H in a harmonic well and in an electric field of 0.004, m = 2: a two-sided bound from Temple's inequality, and the terms that raise the lower bound

An electron moves at distance r from a nucleus of charge 1 fixed at the origin. A harmonic trap centred on the origin has frequency 0.03 along z and 0 across. An electric field of 0.004 is parallel to z. E is the lowest level with angular momentum 2 about the z axis. In atomic units
  H = −∇²/2 + V, with V = −1/r + z/250 + 9z²/20000.
The task is to bound E from both sides, without a basis set. Proved bounds are rounded outwards at each step, starting from unrounded values. The window and the final percentages come from the printed energies, and a number after “at most” is rounded up.

The configurations are |z| ≤ r. The lowest state is unique and has no nodes beyond those that its symmetry forces, so it is χ times a function of r and z, where χ = (x + iy)². As ∇²χ = 0, ∇²(χf) = χΔf, where Δf = ∇²f + 2∇χ·∇f/χ. Then
  |∇r|² = 1, |∇z|² = 1, ∇r·∇z = z/r, Δr = 6/r, Δz = 0.

Let E₁ be the next level among states of this form, or the start of their continuum if there is none. On these states (H − E)(H − E₁) ≥ 0, as no level lies between. For a trial state with mean ⟨H⟩ < E₁ and variance σ² = ⟨H²⟩ − ⟨H⟩², that gives
  ⟨H⟩ − σ²/(E₁ − ⟨H⟩) ≤ E ≤ ⟨H⟩ (Temple's inequality).
E₁ may be replaced by a proved lower bound that is still above ⟨H⟩, but not by a variational estimate, which is too high. So first bound E₁ from below.

Share the kinetic energy between K = −κ∇²/2 − 1/r and L = −η²∇²/2 + z/250 + 9z²/20000, with κ + η² = 1.
Take K first. This is hydrogen-like, with levels −1/(2κn²), and among all states with this angular momentum about the axis there is one with n = 3 below those with n = 4. So its two lowest levels are at least K₀ = −1/(18κ) and K₁ = −1/(32κ).
Now take L. This is an oscillator with frequencies 0 across the axis and 0.03η along it, whose potential is lowest at −2/225. Motion across the axis is free, so the spectrum is continuous from its lowest point. So its two lowest levels are at least L₀ = 0.015η − 2/225 and L₁ = 0.015η − 2/225.
By Weyl's inequality, E₁ is at least K₁ + L₀ and at least K₀ + L₁. Scan η from 0 to 0.95 in steps of 0.05. Some of the results, including the best, are:
  η | K₁ + L₀ | K₀ + L₁
  0 | −0.0402 | −0.0645
  0.3 | −0.0388 | −0.0655
  0.6 | −0.0488 | −0.0867
  0.9 | −0.1599 | −0.2878
  0.2 | −0.0385 | −0.0638
The best is η = 0.2, which proves E₁ ≥ −0.0385.

Another way is to use 1/r ≤ 1/ρ, where ρ is the distance from the axis. The motions along and across the axis then separate. Across it, there is a two-dimensional hydrogen-like atom, with levels −1/(2n²), and with this angular momentum the lowest two have n = 5/2 and 7/2, and are −2/25 and −2/49. Along it, there is an oscillator of frequency 0.03, whose two lowest levels of this symmetry are 11/1800 and 13/360. Exciting one or the other gives at least −0.0348 or −0.0439, which proves E₁ ≥ −0.0439.

The better of these is E₁ ≥ −0.0385. Now take ψ = χP exp(−S). For any function g,
  H(χg exp(−S)) = χ(Wg + ∇S·∇g − Δg/2) exp(−S), with W = V + ΔS/2 − |∇S|²/2.
The variance is the mean square of Hψ/ψ − ⟨H⟩, the deviation of the local energy. Each round shows how much of it lies in a few regions, but chooses its term by scanning a fixed list of 18 terms for P and 3 for S, with S limited to three terms in all. A constant in a denominator is tried at two values, and the better is used. Terms are ranked by the lower bound that they give. The best term, one of the next four, the one with the lowest ⟨H⟩ and a few drawn at random are shortlisted and optimized more thoroughly, and the best of them is kept. A large variational calculation, which is no part of the proof, is done first to set the regions and the constants, to measure gains and to judge when to stop.
The tables below are only computed. Those of the shortlists use unrounded values, and leave out near-ties with the best. For each state that is kept, P is optimized again after S is rounded, and ⟨H⟩ and σ² are enclosed by quadrature with rigorous error bounds.

Start with S = 0.38r and P = 1. The local energy is
  W = 0.14/r − 0.0722 + 0.004z + 0.00045z²,
so its mean and variance follow from those of its terms, which are shown rounded:
  term | mean | covariances with the terms so far
  1/r | 0.12667 | 0.003209
  z | 0.000 | 0.0000, 13.85
  z² | 13.85 | −0.439, 0.00, 527.5
Then ⟨H⟩ ≈ −0.048234 and σ² ≤ 3.37×10⁻⁴. Temple's correction is at most 3.37×10⁻⁴/0.00973 ≤ 0.0347, which proves −0.0830 ≤ E ≤ −0.04823.

Round 1. Of four regions, which may overlap, those with the most variance are:
  region | probability | share of σ² | mean deviation there
  r < 6 | 18% | 10% | 0.008
  r > 15 | 6% | 24% | 0.004
  z > 2.5 | 23% | 61% | 0.023
With S = αr, some shortlisted terms for P have these values of ∇S·∇g − Δg/2:
  g = z³/r: −3z/r + 5z³/r³ + 2αz³/r²
  g = z: αz/r
  g = r²z²: −r² − 11z² + 4αrz²
  g = 1/(20 + r): 3/(r(20 + r)²) − α/(20 + r)² − 1/(20 + r)³
  g = z/(20 + r): αz/(r(20 + r)) + 4z/(r(20 + r)²) − αz/(20 + r)² − z/(20 + r)³
With all the parameters optimized again for each shortlisted term:
  term | its coefficient | ⟨H⟩ | σ² | lower bound
  z in S | 0.062 | −0.05208 | 1.18×10⁻⁴ | −0.0608
  z³/r in P | −0.0048 | −0.04979 | 2.44×10⁻⁴ | −0.0714
  z in P | −0.070 | −0.05286 | 5.79×10⁻⁵ | −0.0569
  r²z² in P | −0.0000073 | −0.04875 | 2.81×10⁻⁴ | −0.0761
  1/(20 + r) in P | −16 | −0.04821 | 2.93×10⁻⁴ | −0.0784
  z/(20 + r) in P | −2.3 | −0.05285 | 6.59×10⁻⁵ | −0.0574
Keep z in P. Rounded, S = 0.36r and P = 1 − 0.07z.
Then ⟨H⟩ ≈ −0.052838 and σ² ≤ 5.84×10⁻⁵. Temple's correction is at most 5.84×10⁻⁵/0.0143 ≤ 0.00409, which proves −0.05693 ≤ E ≤ −0.05283.

Round 2. Of four regions, which may overlap, those with the most variance are:
  region | probability | share of σ² | mean deviation there
  r < 6 | 14% | 17% | 0.0064
  r > 15 | 10% | 50% | 0.001
  z < −8 | 6% | 39% | 0.012
With S = αr, some shortlisted terms for P have these values of ∇S·∇g − Δg/2:
  g = r²: 2αr − 7
With all the parameters optimized again for each shortlisted term:
  term | its coefficient | ⟨H⟩ | σ² | lower bound
  z³/r in P | 0.0030 | −0.053126 | 3.75×10⁻⁵ | −0.05569
  z² in S | 0.0039 | −0.053415 | 1.28×10⁻⁵ | −0.05427
  r² in P | no gain (meaning under about 1% of what is left to gain)
  r² in S | 0.0028 | −0.052806 | 3.87×10⁻⁵ | −0.05551
Keep z² in S. Rounded, S = 0.334r + 0.004z² and P = 1 − 0.07z.
Then ⟨H⟩ ≈ −0.0533805 and σ² ≤ 1.36×10⁻⁵. Temple's correction is at most 1.36×10⁻⁵/0.0148 ≤ 9.19×10⁻⁴, which proves −0.054300 ≤ E ≤ −0.053380.

Round 3. Of four regions, which may overlap, those with the most variance are:
  region | probability | share of σ² | mean deviation there
  r > 15 | 12% | 35% | 0.0003
  z < −8 | 4% | 10% | −0.0012
  z > 2.5 | 10% | 40% | 0.0035
With S = αr + βz², some shortlisted terms for P have these values of ∇S·∇g − Δg/2:
  g = z²/(5 + r): −1/(5 + r) + 2αz²/(r(5 + r)) + 4βz²/(5 + r) + 5z²/(r(5 + r)²) − αz²/(5 + r)² − 2βz⁴/(r(5 + r)²) − z²/(5 + r)³
  g = r²z²: −r² − 11z² + 4αrz² + 4βr²z² + 4βz⁴
  g = z³: −3z + 3αz³/r + 6βz³
  g = z²/r: −1/r + 4z²/r³ + αz²/r² + 4βz²/r − 2βz⁴/r³
With all the parameters optimized again for each shortlisted term:
  term | its coefficient | ⟨H⟩ | σ² | lower bound
  z²/(5 + r) in P | 0.037 | −0.053509 | 6.71×10⁻⁶ | −0.05396
  r²z² in P | 0.0000012 | −0.053432 | 1.22×10⁻⁵ | −0.05425
  z in S | 0.13 | −0.053501 | 7.99×10⁻⁶ | −0.05403
  z³ in P | 0.00010 | −0.053490 | 8.60×10⁻⁶ | −0.05406
  z²/r in P | 0.020 | −0.053498 | 7.45×10⁻⁶ | −0.05399
Keep z²/(5 + r) in P. Rounded, S = 0.33r + 0.005z² and P = 1 − 0.085z + 0.036z²/(5 + r).
Then ⟨H⟩ ≈ −0.0535092 and σ² ≤ 6.76×10⁻⁶. Temple's correction is at most 6.76×10⁻⁶/0.0150 ≤ 4.51×10⁻⁴, which proves −0.053961 ≤ E ≤ −0.053509.

Round 4. Of four regions, which may overlap, those with the most variance are:
  region | probability | share of σ² | mean deviation there
  r < 6 | 11% | 37% | −0.0006
  r > 15 | 13% | 30% | 0.0006
  z > 2.5 | 9% | 34% | 0.0010
With S = αr + βz², some shortlisted terms for P have these values of ∇S·∇g − Δg/2:
  g = z/(5 + r): αz/(r(5 + r)) + 2βz/(5 + r) + 4z/(r(5 + r)²) − αz/(5 + r)² − 2βz³/(r(5 + r)²) − z/(5 + r)³
  g = 1/(20 + r): 3/(r(20 + r)²) − α/(20 + r)² − 2βz²/(r(20 + r)²) − 1/(20 + r)³
  g = rz²: −r − 5z²/r + 3αz² + 4βrz² + 2βz⁴/r
  g = r²z: −9z + 3αrz + 2βr²z + 4βz³
  g = rz: −4z/r + 2αz + 2βrz + 2βz³/r
  g = r: −3/r + α + 2βz²/r
With all the parameters optimized again for each shortlisted term:
  term | its coefficient | ⟨H⟩ | σ² | lower bound
  z/(5 + r) in P | 0.39 | −0.0535505 | 2.08×10⁻⁶ | −0.053689
  1/(20 + r) in P | 75 | −0.0535311 | 3.06×10⁻⁶ | −0.053734
  rz² in P | no gain
  r²z in P | −0.000043 | −0.0535229 | 5.37×10⁻⁶ | −0.053880
  rz in P | −0.0017 | −0.0535370 | 3.59×10⁻⁶ | −0.053775
  r in P | −0.016 | −0.0535399 | 3.48×10⁻⁶ | −0.053771
Keep z/(5 + r) in P. Rounded, S = 0.334r + 0.0056z² and P = 1 − 0.112z + 0.05z²/(5 + r) + 0.4z/(5 + r).
Then ⟨H⟩ ≈ −0.0535489 and σ² ≤ 2.15×10⁻⁶. Temple's correction is at most 2.15×10⁻⁶/0.0150 ≤ 1.44×10⁻⁴, which proves −0.053693 ≤ E ≤ −0.053548.

Round 5. Of four regions, which may overlap, those with the most variance are:
  region | probability | share of σ² | mean deviation there
  r > 15 | 12% | 39% | −0.0002
  z < −8 | 5% | 21% | −0.0012
  z > 2.5 | 9% | 35% | 0.0016
With S = αr + βz², some shortlisted terms for P have these values of ∇S·∇g − Δg/2:
  g = z³/r: −3z/r + 5z³/r³ + 2αz³/r² + 6βz³/r − 2βz⁵/r³
  g = 1/(50 + r²): 7/(50 + r²)² − 2αr/(50 + r²)² − 4βz²/(50 + r²)² − 4r²/(50 + r²)³
With all the parameters optimized again for each shortlisted term:
  term | its coefficient | ⟨H⟩ | σ² | lower bound
  z³/r in P | no gain
  z³ in P | 0.000086 | −0.0535572 | 1.52×10⁻⁶ | −0.053658
  rz² in P | 0.000056 | −0.0535586 | 1.40×10⁻⁶ | −0.053652
  1/(50 + r²) in P | 3.9 | −0.0535521 | 1.97×10⁻⁶ | −0.053683
  z in S | 0.034 | −0.0535631 | 9.48×10⁻⁷ | −0.053626
Keep z in S. Rounded, S = 0.334r + 0.007z² + 0.04z and P = 1 − 0.082z + 0.033z²/(5 + r) + 0.49z/(5 + r).
Then ⟨H⟩ ≈ −0.05356294 and σ² ≤ 9.61×10⁻⁷. Temple's correction is at most 9.61×10⁻⁷/0.0150 ≤ 6.41×10⁻⁵, which proves −0.0536271 ≤ E ≤ −0.0535629.

Round 6. Of four regions, which may overlap, those with the most variance are:
  region | probability | share of σ² | mean deviation there
  r < 6 | 11% | 25% | −0.0001
  r > 15 | 12% | 38% | 0.0002
  z < −8 | 5% | 31% | −0.0003
With S = αr + βz² + γz, some shortlisted terms for P have these values of ∇S·∇g − Δg/2:
  g = z/(20 + r): αz/(r(20 + r)) + γ/(20 + r) + 2βz/(20 + r) + 4z/(r(20 + r)²) − αz/(20 + r)² − γz²/(r(20 + r)²) − 2βz³/(r(20 + r)²) − z/(20 + r)³
  g = z³: −3z + 3αz³/r + 3γz² + 6βz³
  g = z⁴: −6z² + 4αz⁴/r + 4γz³ + 8βz⁴
  g = r²z²: −r² − 11z² + 4αrz² + 2γr²z + 2γz³ + 4βr²z² + 4βz⁴
  g = rz²: −r − 5z²/r + 3αz² + 2γrz + γz³/r + 4βrz² + 2βz⁴/r
  g = r³: −12r + 3αr² + 3γrz + 6βrz²
With all the parameters optimized again for each shortlisted term:
  term | its coefficient | ⟨H⟩ | σ² | lower bound
  1/(5 + r + z) in P | 0.39 | −0.05356179 | 8.78×10⁻⁷ | −0.0536201
  z/(20 + r) in P | 3.1 | −0.05356466 | 4.12×10⁻⁷ | −0.0535920
  z³ in P | −0.000056 | −0.05356362 | 8.51×10⁻⁷ | −0.0536201
  z⁴ in P | −0.0000031 | −0.05356377 | 8.58×10⁻⁷ | −0.0536207
  r²z² in P | −0.0000037 | −0.05356514 | 5.97×10⁻⁷ | −0.0536048
  rz² in P | −0.00011 | −0.05356472 | 6.11×10⁻⁷ | −0.0536053
  r³ in P | −0.0000087 | −0.05356176 | 8.73×10⁻⁷ | −0.0536197
Keep z/(20 + r) in P, although r²z² in P gives a lower ⟨H⟩. Rounded, S = 0.334r + 0.0086z² + 0.07z and P = 1 − 0.112z + 0.045z²/(5 + r) − 0.1z/(5 + r) + 3z/(20 + r).
Then ⟨H⟩ ≈ −0.05356432 and σ² ≤ 4.21×10⁻⁷. Temple's correction is at most 4.21×10⁻⁷/0.0150 ≤ 2.81×10⁻⁵, which proves −0.0535925 ≤ E ≤ −0.0535643.

Round 7. Of four regions, which may overlap, those with the most variance are:
  region | probability | share of σ² | mean deviation there
  r > 15 | 13% | 56% | 0.0005
  z < −8 | 5% | 61% | 0.0001
  z > 2.5 | 9% | 16% | 0.00006
With S = αr + βz² + γz, some shortlisted terms for P have these values of ∇S·∇g − Δg/2:
  g = 1/(50 + r²): 7/(50 + r²)² − 2αr/(50 + r²)² − 2γz/(50 + r²)² − 4βz²/(50 + r²)² − 4r²/(50 + r²)³
  g = r: −3/r + α + γz/r + 2βz²/r
  g = z²/r: −1/r + 4z²/r³ + αz²/r² + 2γz/r − γz³/r³ + 4βz²/r − 2βz⁴/r³
With all the parameters optimized again for each shortlisted term:
  term | its coefficient | ⟨H⟩ | σ² | lower bound
  rz² in P | −0.00012 | −0.05356863 | 1.54×10⁻⁷ | −0.0535789
  1/(50 + r²) in P | −1.5 | −0.05356572 | 3.82×10⁻⁷ | −0.0535911
  r³ in P | −0.0000040 | −0.05356576 | 3.83×10⁻⁷ | −0.0535912
  r in P | 0.017 | −0.05356700 | 3.14×10⁻⁷ | −0.0535879
  r²z² in P | −0.0000036 | −0.05356905 | 9.85×10⁻⁸ | −0.0535756
  z²/r in P | −0.0056 | −0.05356490 | 3.89×10⁻⁷ | −0.0535907
Keep r²z² in P. Rounded, S = 0.3342r + 0.0078z² + 0.075z and P = 1 − 0.0997z + 0.037z²/(5 + r) − 0.07z/(5 + r) + 2.75z/(20 + r) − 0.0000037r²z².
Then ⟨H⟩ ≈ −0.053569039 and σ² ≤ 9.99×10⁻⁸. Temple's correction is at most 9.99×10⁻⁸/0.0150 ≤ 6.66×10⁻⁶, which proves −0.05357570 ≤ E ≤ −0.05356903.
In one more round, the best term closes less than a fifth of the gap from the last table's best bound to the large calculation's E, so stop here.

The window is 6.7×10⁻⁶ wide. The large variational calculation gives E ≈ −0.05356971 and E₁ ≤ −0.0278 (computed). So 90% of the window lies below E, and a better bound on E₁ could cut Temple's correction by at most 42%.